Bounding an observable with 2-RDM conditions: 9 electrons in 7 orbitals of the radical C[CH]Cl

The radical C₂H₄Cl (SMILES C[CH]Cl, with its heavy atoms numbered from the left). Bond lengths in Å: C1–C2 1.47; C2–Cl 1.70. We keep 9 electrons in 7 localized ROHF/cc-pVDZ orbitals of the doublet, and freeze the other 24. Filled in the mean field: 1 = σ(C2–Cl), 2 = σ(C1–C2), 3 = p(Cl), 4 = p′(Cl). Half filled: 5 = p(C2). Empty: 6 = σ*(C2–Cl), 7 = σ*(C1–C2).

H = Σ h_pq E_pq + ½ Σ (pq|rs)(E_pq E_rs − δ_qr E_ps), where E_pq = a_p†a_q + b_p†b_q, and a and b annihilate up and down electrons. Our bounds are for this finite model, defined by these rounded integrals, with h_pq = h_qp, (pq|rs) = (qp|rs) = (rs|pq) and all others zero. Repulsion integrals under 12 were replaced by their mean field. All energies are in millihartree.
h11 = −4373, h22 = −3683, h33 = −3528, h44 = −3498, h55 = −3200, h66 = −3413, h77 = −2620, h12 = −135, h13 = −2, h14 = −34, h15 = −18, h16 = −16, h17 = 43, h23 = 4, h24 = −55, h25 = −18, h26 = −133, h27 = 393, h35 = −51, h47 = −8, h56 = −19, h57 = −2, h67 = 34
(11|11) = 664, (11|22) = 373, (11|33) = 451, (11|44) = 444, (11|55) = 425, (11|66) = 563, (11|77) = 373, (22|22) = 720, (22|33) = 250, (22|44) = 241, (22|55) = 462, (22|66) = 413, (22|77) = 644, (33|33) = 505, (33|44) = 459, (33|55) = 300, (33|66) = 405, (33|77) = 247, (44|44) = 527, (44|55) = 278, (44|66) = 399, (44|77) = 239, (55|55) = 521, (55|66) = 449, (55|77) = 449, (66|66) = 551, (66|77) = 412, (77|77) = 630
(13|13) = 38, (14|14) = 32, (15|15) = 21, (16|16) = 131, (17|17) = 13, (25|25) = 38, (26|26) = 22, (27|27) = 148, (34|34) = 28, (35|35) = 34, (36|36) = 19, (46|46) = 19, (56|56) = 27, (57|57) = 27, (67|67) = 25
(11|12) = 21, (11|16) = 12, (11|24) = 13, (11|26) = 32, (11|27) = −81, (11|35) = 15, (11|56) = 12, (22|14) = 16, (22|16) = 103, (22|17) = −28, (22|24) = −12, (22|26) = −13, (22|27) = −16, (22|35) = 57, (22|47) = −21, (22|56) = −14, (33|16) = −74, (33|26) = 21, (33|27) = −35, (33|35) = −50, (33|47) = 15, (44|16) = −85, (44|26) = 20, (44|27) = −30, (44|35) = −45, (44|47) = 20, (44|56) = 12, (55|12) = 13, (55|15) = 18, (55|16) = 101, (55|25) = 18, (55|27) = −99, (55|35) = 61, (55|67) = 14, (66|12) = 16, (66|16) = 54, (66|26) = 19, (66|27) = −98, (66|35) = 21, (77|16) = 103, (77|17) = −23, (77|35) = 54, (77|47) = −21
(12|26) = 14, (12|27) = −14, (12|67) = −12, (13|15) = 13, (13|36) = −19, (13|56) = 16, (14|46) = −21, (15|25) = 14, (15|56) = 20, (16|27) = −41, (16|35) = 48, (16|47) = −13, (17|67) = 15, (25|57) = −27, (26|67) = −20, (27|35) = −17

We want two-sided bounds on A = E72², twice the amplitude for moving a pair from σ(C1–C2) to σ*(C1–C2), in the lowest doublet. Which conditions matter for it? The variational 2-RDM (two-electron reduced density matrix) lower bound, or bootstrap, is a semidefinite program. Its unknowns are the one- and two-body moments (expectation values), and it minimizes ⟨H⟩ under conditions that the true state meets. The moments that it finds, the minimizer, need not be those of any state. They can be taken real, and averaged over spin rotations. For an open shell, averaging over rotations makes the program smaller but the bound weaker. We start with the sum rules ⟨N⟩ = 9, ⟨E_pq N⟩ = 9⟨E_pq⟩ and ⟨S²⟩ = ¾, and with ⟨O†O⟩ ≥ 0 for every O that removes two electrons (the P condition), adds two (Q) or moves one (G). To bound A, we minimize ⟨A⟩ or ⟨−A⟩ instead, with the ceiling ⟨H⟩ ≤ −19465.79, which is just above the energy of the trial state. At each step we try further conditions, going on to larger ones, up to a limit, if none gains much. We shortlist them by their results, and from that list keep the cheapest that narrows the range at least nine tenths as much as the best. Tables also give the gain in the energy bound.

For orbital 1, say, α1 = a1†a1, β1 = b1†b1, α1′ = 1 − α1, n1 = E11, m1 = 2 − n1, q1 = n1 − 1, S1 is its spin, and z1, s1 and d1 project on zero, single and double occupation. A configuration lists the number of electrons in each orbital. We compare with a trial state, here the lowest doublet eigenvector, at −19465.794. Its main configurations, with their weights rounded down, are 2222100 98.0%, 0222120 0.55%, 2022102 0.53%, 1212210 0.26%, 2122101 0.16%, 1222110 0.12%. Numbers are computed in floating point unless they are called proved. Proved bounds are rounded outwards. Unproved energies and gains can be off by 1 in their last digit, as we round them so that they add up. Working uses the printed numbers, an expectation value given without working uses the unrounded moments, and a 0 may be a small number rounded.

The trial state has ⟨A⟩ = −0.1473. Adding λA to H, made Hermitian, would change its energy by λ⟨A⟩ − ½χλ² to second order, with χ = 0.984 per hartree. So actual states with a small extra energy g can shift ⟨A⟩ by about √(2χg). P, Q and G bound the energy by −19470.519, which is g = 4.729 below the ceiling, and that suggests a range of ±0.0965. Diagonalizing H + λA for all λ shows that actual doublet states within that g shift it by −0.0956 and +0.0971 at most.

Step 1. The range is −0.2549 to −0.0659, a width of 0.1890. We always look at the end that is further from the trial state's value. Here that is the lower end, the minimizer of ⟨A⟩. We show a few of the moments, rounded, in units of 10⁻⁴. We mostly pick ones that differ a lot from the trial state's, or that A or a test below depends on.
moment | meaning | trial state | minimizer
d7 | σ*(C1–C2) doubly occupied | 55 | 183
m2 | holes in σ(C1–C2) | 142 | 371
n7 | electrons in σ*(C1–C2) | 142 | 372
z2 | σ(C1–C2) empty | 56 | 182
m2n7 | holes in σ(C1–C2) times electrons in σ*(C1–C2) | 249 | 735
S2·S5 | spin correlation of σ(C1–C2) and p(C2) | −7 | 27
E72² | a pair from σ(C1–C2) to σ*(C1–C2) | −1473 | −2549
Against the trial state, the minimizer changes the terms of H that move no electrons by +25.71. Among the others, it saves most on moving a pair from σ(C1–C2) to σ*(C1–C2) (−15.93).

To find the numbered tests, we scan thousands of simple inequalities at the minimizer, and pick a few that it breaks, favouring short ones with a large estimated gain. For contrast, we sometimes add one that it meets.

(1) W = S1·S2 − 2 S2·S5 vanishes unless σ(C1–C2) has an unpaired electron. If only orbital 1 has one too, W ≥ −¾, and if only 5 has, W ≥ −½. If both have, W is −¼ in the quartet and ¼ ± ½√7 in the doublets. So, rounding down, W ≥ −(9/8) s2.
⟨(9/8) s2 + S1·S2 − 2 S2·S5⟩ = (9/8)(6) + (−6) − 2(27) ≈ −53, which is impossible. The trial state gives 47.

(2) X = β2′ + β5 + α7 − α2′ − β7 takes integer values, so X(X − 1) ≥ 0.
⟨½X(X − 1)⟩ = ⟨α2′ + β7 − α2′β2′ − α2′β5 + β2′β5 − α2′α7 + β2′α7 + α2′β7 − β2′β7 + β5α7 − β5β7 − α7β7⟩ = 186 + 186 − 182 − 97 + 78 − 184 + 184 + 184 − 184 + 80 − 94 − 183 = −26, which is impossible. The trial state gives 35.

Erdahl's T2 condition is ⟨O†O + OO†⟩ ≥ 0 for any sum O of products of a creator followed by two annihilators. The three-body terms cancel.
(3) This tests the amplitude for moving an electron from σ(C1–C2) to σ*(C1–C2) with the T2 operators u = a5†a2a7, v = b5†a2b2 and w = b5†a7b7, writing (u,v) for ⟨u†v + vu†⟩.
(u,u) = ⟨α2α5′α7 + α2′α5α7′⟩ = ⟨α7 + α2′α5 − α2′α7 − α5α7⟩ = 186 + 78 − 184 − 94 = −14, which is already impossible
(v,v) = ⟨α2β2β5′ + α2′β2′β5⟩ = ⟨1 − α2′ − β2′ − β5 + α2′β2′ + α2′β5 + β2′β5⟩ = 10000 − 186 − 186 − 5017 + 182 + 97 + 78 = 4968
(w,w) = ⟨β5′α7β7 + β5α7′β7′⟩ = ⟨β5 − β5α7 − β5β7 + α7β7⟩ = 5017 − 80 − 94 + 183 = 5026
(u,v) = ⟨a7†b5†b2a5⟩ = 336
(u,w) = ⟨−a5†b7†b5a2⟩ = −336
(v,w) = ⟨a7†b7†b2a2⟩ = −1274
For O = 20u − v + w, (O,O) = 400(−14) + 4968 + 5026 − 40(336) + 40(−336) − 2(−1274) = −19938, which is impossible. The trial state gives 2304.

T1 is like T2, but for products of three annihilators. T2′ extends T2 by letting each of its two squares add its own single annihilators, on any of the same orbitals, to O. Braces limit O to some orbitals. We can ask that a few orbitals have a positive reduced density matrix, with only the electron numbers and spins that the other orbitals can complete. Its higher moments are new unknowns, shared with any other condition on those orbitals. A triangle inequality says that the probabilities of an occupation pattern on three spin orbitals and of its opposite have a nonnegative sum. The Brillouin conditions are ⟨[H, E_pq]⟩ = 0, which holds in any eigenstate.
A condition's cost is its number of Lagrange multipliers: one for an equation or inequality, and r(r + 1)/2 for each spin block with r rows, which makes 3724 for P, Q and G.
To search for good orbitals for a type of condition, we estimate the gains of many choices for the end that we look at, solve with up to three of the most promising, and list the best for that end. Other candidates may just take the orbitals of a numbered test. In all we solve with 13 conditions, and list 7.
condition | cost | energy gain | least ⟨A⟩ | greatest ⟨A⟩ | width
(1) alone | 1 | 0.015 | −0.2538 | −0.0659 | 0.1879
(3) with any coefficients | 6 | 0.832 | −0.2391 | −0.0683 | 0.1708
Brillouin conditions | 21 | 0.000 | −0.2547 | −0.0659 | 0.1888
density matrix of {2,5,7} | 104 | 1.809 | −0.2263 | −0.0769 | 0.1494
T1 on {2,5,6,7} | 220 | 1.600 | −0.2285 | −0.0732 | 0.1553
T2′ on {2,5,7} | 606 | 1.781 | −0.2266 | −0.0764 | 0.1502
all triangle inequalities | 728 | 0.130 | −0.2518 | −0.0689 | 0.1829
The Brillouin conditions close 0% of the energy gap, and under 1% of the range. We keep the density matrix of {2,5,7}.

Step 2. We look at the lower end, the minimizer of ⟨A⟩.
moment | meaning | trial state | minimizer
m2 | holes in σ(C1–C2) | 142 | 302
n7 | electrons in σ*(C1–C2) | 142 | 298
z2 | σ(C1–C2) empty | 56 | 136
q5n6 | excess electrons in p(C2) times electrons in σ*(C2–Cl) | 27 | −10
E72² | a pair from σ(C1–C2) to σ*(C1–C2) | −1473 | −2263

(4) X = α5 + β5 + α6 − α3′ − β3′ − 1 takes integer values, so X(X − 1) ≥ 0.
⟨½X(X − 1)⟩ = ⟨1 + 2 α3′ + 2 β3′ − α5 − β5 − α6 + α3′β3′ − α3′α5 − β3′α5 − α3′β5 − β3′β5 − α3′α6 − β3′α6 + α5β5 + α5α6 + β5α6⟩ = 10000 + 2(24) + 2(24) − 5017 − 5017 − 109 + 5 − 23 − 21 − 21 − 23 − 13 − 13 + 37 + 45 + 58 = −16, which is impossible. The trial state gives 2.4.

(5) Let T = S1 + S4 + S6, the spin of σ(C2–Cl), p′(Cl) and σ*(C2–Cl), and X = s1 − s4 − s6. If just 1 is singly occupied, X = 1 and a spin is left over, so T² ≥ ¾. Otherwise X ≤ 0. So T² ≥ ¾X.
⟨T² − ¾X⟩ = ⟨(3/2) s4 + (3/2) s6 + 2 S1·S4 + 2 S1·S6 + 2 S4·S6⟩ = (3/2)(4) + (3/2)(36) + 2(0) + 2(−22) + 2(0) = 16, so it holds. The trial state gives 29.6.

(6) The spin of σ*(C2–Cl) can couple to σ(C1–C2) only while that holds one electron, and S2·S6 is −¾ in a singlet and ¼ in a triplet. So S2·S6 ≤ ¼ s2.
⟨¼ s2 − S2·S6⟩ = ¼(30) − 15 = −7.5, which is impossible. The trial state gives 7.1.

Three sets in braces give the orbitals for each of O's three factors. The stability condition is ⟨[O†, [H, O]]⟩ ≥ 0 for every combination O of the E_pq, which keeps N and S and so can't lower the energy.
We solve with 17 conditions, and list 10. From a long list like this one we also drop some at random, but never the best of all for that end.
condition | cost | energy gain | least ⟨A⟩ | greatest ⟨A⟩ | width
density matrix of {2,6} | 15 | 0.002 | −0.2261 | −0.0769 | 0.1492
Brillouin conditions | 21 | 0.010 | −0.2260 | −0.0770 | 0.1490
(6) for every choice of orbitals | 42 | 0.005 | −0.2260 | −0.0769 | 0.1491
(5) for every choice of orbitals | 105 | 0.000 | −0.2263 | −0.0769 | 0.1494
(4) for every choice of orbitals | 105 | 0.113 | −0.2249 | −0.0782 | 0.1467
T1 on {1,2}{2,6,7}{2,6,7} | 130 | 0.403 | −0.2195 | −0.0800 | 0.1395
all triangle inequalities | 728 | 0.090 | −0.2247 | −0.0773 | 0.1474
T2′ on {1,2,6,7}†{1,6}{5,6} | 819 | 1.032 | −0.2121 | −0.0903 | 0.1218
T2 on {1,6}†{5,7}{1,2,3,5,6,7} | 991 | 1.127 | −0.2106 | −0.0914 | 0.1192
stability condition | 1225 | 0.000 | −0.2263 | −0.0769 | 0.1494
We keep T2′ on {1,2,6,7}†{1,6}{5,6}.

Step 3. We look at the lower end, the minimizer of ⟨A⟩.
moment | meaning | trial state | minimizer
m2 | holes in σ(C1–C2) | 142 | 268
n7 | electrons in σ*(C1–C2) | 142 | 263
m1n6 | holes in σ(C2–Cl) times electrons in σ*(C2–Cl) | 280 | 316
m2n7 | holes in σ(C1–C2) times electrons in σ*(C1–C2) | 249 | 496
E72² | a pair from σ(C1–C2) to σ*(C1–C2) | −1473 | −2121

(7) This tests the amplitude for moving two electrons from σ(C1–C2) and σ*(C2–Cl) to σ(C2–Cl) and σ*(C1–C2) with the T1 operators u = a1a2b7, v = a1b2a7 and w = a2b2a6.
(u,u) = ⟨α1α2β7 + α1′α2′β7′⟩ = ⟨β7 + α1′α2′ − α1′β7 − α2′β7⟩ = 131 + 7 − 21 − 123 = −6, which is already impossible
(v,v) = ⟨α1β2α7 + α1′β2′α7′⟩ = ⟨α7 + α1′β2′ − α1′α7 − β2′α7⟩ = 131 + 20 − 17 − 123 = 11
(w,w) = ⟨α2β2α6 + α2′β2′α6′⟩ = ⟨α6 + α2′β2′ − α2′α6 − β2′α6⟩ = 111 + 119 − 23 − 33 = 174
(u,v) = ⟨−a2†b7†b2a7⟩ = −2
(u,w) = ⟨a1†b7†b2a6⟩ = −28
(v,w) = ⟨a1†a7†a6a2⟩ = 39
For O = 4u − v + w, (O,O) = 16(−6) + 11 + 174 − 8(−2) + 8(−28) − 2(39) = −197, which is impossible. The trial state gives 68.

(8) X = α6 + β6 − α1′ − β1′ − α4′ takes integer values, so X(X − 1) ≥ 0.
⟨½X(X − 1)⟩ = ⟨α1′ + β1′ + α4′ + α1′β1′ + α1′α4′ + β1′α4′ − α1′α6 − β1′α6 − α1′β6 − β1′β6 − α4′α6 − α4′β6 + α6β6⟩ = 90 + 90 + 6 + 59 + 1 + 1 − 88 − 70 − 70 − 88 − 5 − 5 + 71 = −8, which is impossible. The trial state gives 4.8.

Doublet or quartet limits O to that spin.
We solve with 13 conditions, and list 9.
condition | cost | energy gain | least ⟨A⟩ | greatest ⟨A⟩ | width
Brillouin conditions | 21 | 0.009 | −0.2119 | −0.0905 | 0.1214
T1 on {2}{1,2}{6,7} | 24 | 0.093 | −0.2103 | −0.0911 | 0.1192
density matrix of {1,4,6} | 104 | 0.127 | −0.2104 | −0.0929 | 0.1175
(8) for every choice of orbitals | 105 | 0.090 | −0.2109 | −0.0923 | 0.1186
T1 on {1,2,6,7} | 220 | 0.385 | −0.2041 | −0.0957 | 0.1084
quartet T1 | 630 | 0.025 | −0.2116 | −0.0905 | 0.1211
density matrix of {1,2,6,7} | 847 | 0.927 | −0.1924 | −0.1055 | 0.0869
doublet T2 on {1,6,7}†{2,7}{1,2,4,6,7} | 1176 | 0.300 | −0.2052 | −0.0939 | 0.1113
T2 on {1,6,7}†{2,7}{1,2,4,6,7} | 1407 | 0.300 | −0.2052 | −0.0939 | 0.1113
We keep the density matrix of {1,2,6,7}.

Step 4. We look at the lower end, the minimizer of ⟨A⟩. The unit is now 10⁻⁵.
moment | meaning | trial state | minimizer
m2 | holes in σ(C1–C2) | 1424 | 2241
n7 | electrons in σ*(C1–C2) | 1423 | 2221
m2n7 | holes in σ(C1–C2) times electrons in σ*(C1–C2) | 2494 | 4091
S2·S3 | spin correlation of σ(C1–C2) and p(Cl) | 0 | 40
E72² | a pair from σ(C1–C2) to σ*(C1–C2) | −14727 | −19239

(9) This tests the amplitude for moving an electron from σ(C1–C2) to p′(Cl) with the T2 operators u = b4†a4a7, v = b4†a2a7 and w = b2†a4a7.
(u,u) = ⟨α4β4′α7 + α4′β4α7′⟩ = ⟨α4′ − α4′β4′ − α4′α7 + β4′α7⟩ = 70 − 46 − 48 + 22 = −2, which is already impossible
(v,v) = ⟨α2β4′α7 + α2′β4α7′⟩ = ⟨α2′ − α2′β4′ − α2′α7 + β4′α7⟩ = 1120 − 31 − 1041 + 22 = 70
(w,w) = ⟨β2′α4α7 + β2α4′α7′⟩ = ⟨α4′ − β2′α4′ + β2′α7 − α4′α7⟩ = 70 − 31 + 1005 − 48 = 996
(u,v) = ⟨−a4†a2 + a4†a2β4′ + a4†a2α7⟩ = −51 + 2 + 12 = −37
(u,w) = ⟨b4†b2α4′ − b4†b2α7⟩ = 2 − 46 = −44
(v,w) = ⟨−a4†b4†b2a2⟩ = −13
For O = 15u + 6v + w, (O,O) = 225(−2) + 36(70) + 996 + 180(−37) + 30(−44) + 12(−13) = −5070, which is impossible. The trial state gives 2116.

(10) While p(Cl) holds one electron, the other orbitals have spin 0 or 1, to make ½ in all. Then S3·S = ½(S² + S3² − (S − S3)²) is ¾ or −¼. So S3·S ≤ ¾ s3.
⟨S3·S⟩ = ⟨¾ s3 + S1·S3 + S2·S3 + S3·S4 + S3·S5 + S3·S6 + S3·S7⟩ = ¾(372) + (−6) + 40 + 0 + (−17) + 8 + 24 = 328
⟨¾ s3 − S3·S⟩ = ¾(372) − 328 = −49, which is impossible. The trial state gives 0.4.

Three-positivity is ⟨O†O⟩ ≥ 0 for every O with terms of degree one and three, with the three-body moments as new unknowns.
We solve with 14 conditions, and list 9.
condition | cost | energy gain | least ⟨A⟩ | greatest ⟨A⟩ | width
(10) alone | 1 | 0.013 | −0.1921 | −0.1057 | 0.0864
(10) for every choice of orbitals | 7 | 0.014 | −0.1921 | −0.1058 | 0.0863
Brillouin conditions | 21 | 0.015 | −0.1920 | −0.1058 | 0.0862
T2 on {2,4}†{7}{2,4} | 46 | 0.008 | −0.1922 | −0.1056 | 0.0866
T2 on {2,4,7} | 423 | 0.038 | −0.1915 | −0.1061 | 0.0854
T2′ on {2,4,7} | 606 | 0.051 | −0.1912 | −0.1064 | 0.0848
three-positivity on {2,4,7} | 1094 | 0.064 | −0.1909 | −0.1068 | 0.0841
density matrices of {1,2,5,6} and {2,5,6,7} | 1694 | 0.510 | −0.1776 | −0.1181 | 0.0595
T2 on {1,2,4,7}†{5,7}{2,4,5,6} | 2236 | 0.027 | −0.1917 | −0.1060 | 0.0857
We keep the density matrices of {1,2,5,6} and {2,5,6,7}.

For comparison, we add whole conditions to P, Q and G in place of ours.
condition | cost | energy gap | width | width with the Brillouin conditions too
all of T1 | 6958 | 1.383 | 0.1042 | 0.1040
all of T2′ | 74781 | 0.074 | 0.0247 | 0.0247

For the member of the multiplet with Sz = S, which S₊ annihilates, instead of the average over rotations, P, Q and G alone would cost 10675 and leave an energy gap of 1.516.

For the conditions that we kept, the Lagrange multipliers write A and −A as constants plus terms with nonnegative expectation values (sum-of-squares certificates, too long to print). Rounding them and the trial state, checking in exact arithmetic and rounding the result outwards proves −0.1776 ≤ ⟨A⟩ ≤ −0.1181.